A colour centre with 16 nuclei, in a field

An electron spin 1/2 has H = 200 Sᶻ + Σ A S·I (model values, MHz) with 1 × ¹⁴N (I = 1, A = 60), 3 × ¹³C (I = 1/2, A = 50), 3 × ¹³C (I = 1/2, A = 15), 6 × ¹³C (I = 1/2, A = 12), 1 × ¹³C (I = 1/2, A = 8) and 2 × ¹³C (I = 1/2, A = 6). Bound the lowest energy E at M = Sᶻ + Σ Iᶻ = −5, 0 and 3.

Bounds are rounded outwards (lower ones down, upper ones up), and the pieces' minima and the coefficients in Hψ/ψ are rounded down. Gains and percentages come from the printed bounds.

A star of bonds has no sign problem, so by Perron–Frobenius each group's total spin K is maximal in the lowest state, K = (1, 3/2, 3/2, 3, 1/2, 1). Give each a piece A S·K + βSᶻ − μm, with m = Sᶻ + Kᶻ. These sum to H − μM if Σβ = 200 + 5μ, and then E ≥ μM + the sum of their minima. Their lower Breit–Rabi levels are −A/4 − μm − ½√(A²(K+½)² + 2Aβm + β²), or AK/2 ± β/2 − μm in the stretched states m = ±(K+½). With μ = 0, β = (84, 67, 20, 10, 11, 8) gives E ≥ −86.057 − 85.283 − 25.545 − 27.820 − 8.801 − 8.447 = −241.953 at every M.

Barta's bound is E ≥ min Hψ/ψ for any ψ > 0, with the off-diagonal elements made negative. View a group as 2K qubits with n up, and take ψ = Π zⁿ. To the diagonal energy, flip-flops add −Σ|A|z(2K − n)/2 with the electron up, and −Σ|A|n/(2z) with it down.

M = −5. The basis state Sᶻ = −1/2, Kᶻ = (1, 1/2, −3/2, −3, −1/2, −1) gives E ≤ −(200 + 60×1 + 50×1/2 − 15×3/2 − 12×3 − 8×1/2 − 6×1)/2 = −108.25. With μ = −12 the minima are:
  A = 60, β = 39, at m = 1/2: −15 + 6 − ½√(90² + 2340 + 39²) ≥ −63.684
  A = 50, β = 47, at m = −1: −12.5 − 12 − ½√(100² − 4700 + 47²) ≥ −67.828
  A = 15, β = 24, at m = −1: −3.75 − 12 − ½√(30² − 720 + 24²) ≥ −29.498
  A = 12, β = 40, at m = −5/2: −3 − 30 − ½√(42² − 2400 + 40²) ≥ −48.525
  A = 8, β = −6, at m = −1 (stretched): 2 + 3 − 12 ≥ −7.000
  A = 6, β = −4, at m = −3/2 (stretched): 3 + 2 − 18 ≥ −13.000
So E ≥ −63.684 − 67.828 − 29.498 − 48.525 − 7.000 − 13.000 + 60 = −169.535. With z = (1.6, 1.2, 0.2, 0.15, 0.73, 1), Hψ/ψ is at least:
  electron up, Σn = 3: −206.57 + 78n₁ + 55n₂ + 9n₃ + 6.9n₄ + 6.92n₅ + 6n₆, least at (0, 0, 0, 1, 0, 2): −187.67
  electron down, Σn = 4: 1.75 − 48.75n₁ − 45.834n₂ − 45n₃ − 46n₄ − 9.48n₅ − 6n₆, least at (2, 0, 0, 2, 0, 0): −187.75
So E ≥ −187.75 by Barta. Diagonalizing 139 states certifies [−137.672, −137.671], with ⟨Kᶻ⟩ ≈ (0.49, 0.53, −1.36, −2.84, −0.49, −0.99).

M = 0. The basis state Sᶻ = −1/2, Kᶻ = (1, 3/2, 3/2, −2, −1/2, −1) gives E ≤ −(200 + 60×1 + 50×3/2 + 15×3/2 − 12×2 − 8×1/2 − 6×1)/2 = −161.75. With μ = −6 the minima are:
  A = 60, β = 48, at m = 1/2: −15 + 3 − ½√(90² + 2880 + 48²) ≥ −69.629
  A = 50, β = 29, at m = 1: −12.5 + 6 − ½√(100² + 2900 + 29²) ≥ −65.112
  A = 15, β = 28, at m = −1: −3.75 − 6 − ½√(30² − 840 + 28²) ≥ −24.276
  A = 12, β = 53, at m = −3/2: −3 − 9 − ½√(42² − 1908 + 53²) ≥ −37.812
  A = 8, β = 6, at m = −1 (stretched): 2 − 3 − 6 ≥ −7.000
  A = 6, β = 6, at m = −3/2 (stretched): 3 − 3 − 9 ≥ −9.000
So E ≥ −69.629 − 65.112 − 24.276 − 37.812 − 7.000 − 9.000 = −212.829. With z = (1.8, 1.8, 1.8, 1.8, 1, 1), Hψ/ψ is at least:
  electron up, Σn = 8: −360.05 + 84n₁ + 70n₂ + 21n₃ + 16.8n₄ + 8n₅ + 6n₆, least at (0, 0, 0, 5, 1, 2): −256.05
  electron down, Σn = 9: 1.75 − 46.667n₁ − 38.889n₂ − 11.667n₃ − 9.334n₄ − 8n₅ − 6n₆, least at (2, 3, 3, 1, 0, 0): −252.586
So E ≥ −256.05 by Barta. Diagonalizing 524 states certifies [−178.28, −178.27], with ⟨Kᶻ⟩ ≈ (0.88, 1.31, 0.49, −0.87, −0.43, −0.95).

M = 3. The basis state Sᶻ = −1/2, Kᶻ = (1, 3/2, 3/2, 1, −1/2, −1) gives E ≤ −(200 + 60×1 + 50×3/2 + 15×3/2 + 12×1 − 8×1/2 − 6×1)/2 = −179.75. With μ = −4.3 the minima are:
  A = 60, β = 55, at m = 1/2: −15 + 2.15 − ½√(90² + 3300 + 55²) ≥ −72.903
  A = 50, β = 37, at m = 1: −12.5 + 4.3 − ½√(100² + 3700 + 37²) ≥ −69.578
  A = 15, β = 24.5, at m = 0: −3.75 − ½√(30² + 24.5²) ≥ −23.117
  A = 12, β = 43, at m = 1/2: −3 + 2.15 − ½√(42² + 516 + 43²) ≥ −32.979
  A = 8, β = 8, at m = 0: −2 − ½√(8² + 8²) ≥ −7.657
  A = 6, β = 11, at m = −1/2: −1.5 − 2.15 − ½√(9² − 66 + 11²) ≥ −9.481
So E ≥ −72.903 − 69.578 − 23.117 − 32.979 − 7.657 − 9.481 − 12.9 = −228.615. With z = (2.06, 2.06, 4.76, 6.2, 1.35, 1), Hψ/ψ is at least:
  electron up, Σn = 11: −621.55 + 91.8n₁ + 76.5n₂ + 43.2n₃ + 43.2n₄ + 9.4n₅ + 6n₆, least at (0, 0, 3, 5, 1, 2): −254.55
  electron down, Σn = 12: 1.75 − 44.564n₁ − 37.136n₂ − 9.076n₃ − 6.968n₄ − 6.963n₅ − 6n₆, least at (2, 3, 3, 4, 0, 0): −253.886
So E ≥ −254.55 by Barta. Diagonalizing 341 states certifies [−193.900, −193.899], with ⟨Kᶻ⟩ ≈ (0.94, 1.41, 1.15, 1.28, −0.39, −0.93).

Each bound's distance from the upper end of E's enclosure, relative to that end's gain below the basis state. The last two bounds optimize a log ψ that is quadratic in the n's:
M | gain | pieces | Barta | quadratic, lower | quadratic, upper
−5 | 29.421 | 108% | 170% | −138.60 (3.2%) | −137.654 (0.058%)
0 | 16.52 | 209% | 471% | −182.84 (28%) | −178.06 (1.3%)
3 | 14.149 | 245% | 429% | −197.71 (27%) | −193.813 (0.61%)